Do 5pσ and 5gσ cross in CH⁶⁺?

An electron in ℝ³ has H = −½Δ − 6/r_A − 1/r_B in atomic units, with A and B fixed R apart. In ξ = (r_A+r_B)/R and η = (r_B−r_A)/R, the level 5pσ has axial angular momentum m = 0, 3 nodes in ξ and one node in η, and 5gσ has m = 0, no node in ξ and 4 nodes in η (the names are those of the united atom). Are their energies E(R) ever equal?

Bounds are rounded outwards (lower ones down, upper ones up). The column "apart by at least" and the percentage come from the printed bounds.

5pσ starts from charge 7's 5p as −49/50 − 0.3136R². 4sσ and 5pσ never cross, so at large R they end at −9/8 (n = 4 on A) and −18/25 (n = 5 on A), 5pσ with parabolic numbers n₁ = 3, n₂ = 1. There it is about −18/25 − 1/R + 5/(2R²).
5gσ starts from charge 7's 5g as −49/50 − 0.006788R². 1sσ, 2pσ, 3dσ, 4fσ and 5gσ never cross, so at large R they end at −18 (n = 1 on A), −9/2 (n = 2 on A), −2 (n = 3 on A), −9/8 (n = 4 on A) and −18/25 (n = 5 on A), 5gσ with parabolic numbers n₁ = 0, n₂ = 4. There it is about −18/25 − 1/R − 5/R².
These series put 5pσ lower at small R and 5gσ lower at large R.

With E = −2p²/R², 2r_Ar_B(H−E) is the sum of X = −∂(ξ²−1)∂ + p²(ξ²−1) − 7Rξ on ξ > 1 and Y = −∂(1−η²)∂ + p²(1−η²) − 5Rη on |η| < 1. 5pσ pairs X's fourth eigenvalue α with Y's second β, and 5gσ the lowest with the fifth. As α + β grows with p and vanishes at the level, a level is above a trial energy exactly when its α + β > 0 there. On Laguerre and Legendre series, X and Y are diagonal plus a sum of squares. Dropping the squares beyond a cut gives exact floors under α and β, and zeroing the coefficients beyond it gives ceilings.
At R = 0.6 and p = 0.422, 5pσ has α ≤ −2.64 and β ≤ 2.59, so α + β ≤ −0.05; 5gσ has α ≥ −20.0 and β ≥ 20.1, so α + β ≥ 0.1. So 5pσ < −2(0.422/0.6)² < 5gσ.
At R = 1 and p = 0.7, 5pσ has α ≥ −2.81 and β ≥ 2.96, so α + β ≥ 0.15; 5gσ has α ≤ −20.56 and β ≤ 20.41, so α + β ≤ −0.15. So 5gσ < −2(0.7/1)² < 5pσ.
Hence they cross between 0.6 and 1. At 1, cuts at N Laguerre and L Legendre terms give:
N | L | 5gσ | 5pσ | apart by at least | time
5 | 6 | [−1.01, −0.98] | [−1.34, −0.96] | overlap | 6 ms
6 | 6 | [−1.01, −0.98] | [−1.19, −0.96] | overlap | 6 ms
7 | 6 | [−1.01, −0.98] | [−1.08, −0.96] | overlap | 6 ms
8 | 6 | [−1.002, −0.985] | [−0.987, −0.968] | overlap | 6 ms
10 | 8 | [−0.9871, −0.9870] | [−0.9683, −0.9682] | 0.0187 | 6 ms

Bisecting [0.6, 1], with cuts that enclose each level to 1/30 of their difference before rounding:
R | 5pσ | 5gσ | lower | N, L (each the larger of the two levels')
0.8 | [−0.9829, −0.9828] | [−0.9845, −0.9844] | 5gσ | 10, 8
0.7 | [−0.9901, −0.9899] | [−0.9835, −0.9833] | 5pσ | 11, 7
0.75 | [−0.9865, −0.9864] | [−0.9839, −0.9838] | 5pσ | 11, 8
0.78 | [−0.984290, −0.984287] | [−0.984217, −0.984214] | 5pσ | 10, 8
0.79 | [−0.98357, −0.98355] | [−0.98433, −0.98432] | 5gσ | 10, 8
0.785 | [−0.98393, −0.98392] | [−0.98428, −0.98426] | 5gσ | 10, 8
0.782 | [−0.984145, −0.984142] | [−0.984239, −0.984236] | 5gσ | 10, 8
A crossing lies in [0.78, 0.782], a range of 0.26%. The product RE falls as R grows, by the virial theorem, so the energy there is between 0.782×(−0.98415)/0.78 ≥ −0.9867 and 0.78×(−0.98428)/0.782 ≤ −0.9817, using long cuts for 5pσ's floor at 0.782 and its ceiling at 0.78.

There, uncertified, 5pσ has kinetic energy 0.927, ⟨ξ⟩ = 4.03 and ⟨η⟩ = −0.10 in its eigenfunctions of X and Y, and 5gσ has 0.993, 8.18 and −0.05, so the slopes differ by 0.066/0.780 ≈ 0.085. Both have m = 0, yet the non-crossing rule fails, because α is a further conserved quantity: about −2.78 for 5pσ and −20.2 for 5gσ.

Since RE falls, on a stretch [x, y] the difference 5pσ − 5gσ is at least (y × 5pσ's floor at y − x × 5gσ's ceiling at x)/y:
on [1.86, 2], (1.86×1.006 − 2×0.916)/2 ≥ 0.0195;
on [1.75, 1.86], (1.75×1.003 − 1.86×0.921)/1.86 ≥ 0.0226;
on [1.65, 1.75], (1.65×1 − 1.75×0.926)/1.75 ≥ 0.0168;
on [1.562, 1.65], (1.562×0.998 − 1.65×0.931)/1.65 ≥ 0.0137;
on [1.486, 1.562], (1.486×0.996 − 1.562×0.935)/1.562 ≥ 0.0125;
on [1.42, 1.486], (1.42×0.994 − 1.486×0.939)/1.486 ≥ 0.0108;
on [1.362, 1.42], (1.362×0.993 − 1.42×0.942)/1.42 ≥ 0.0104;
on [1, 1.004], (1×0.987 − 1.004×0.968)/1.004 ≥ 0.0150.
With 12 more such stretches, not shown, that excludes a crossing from 1 to 2.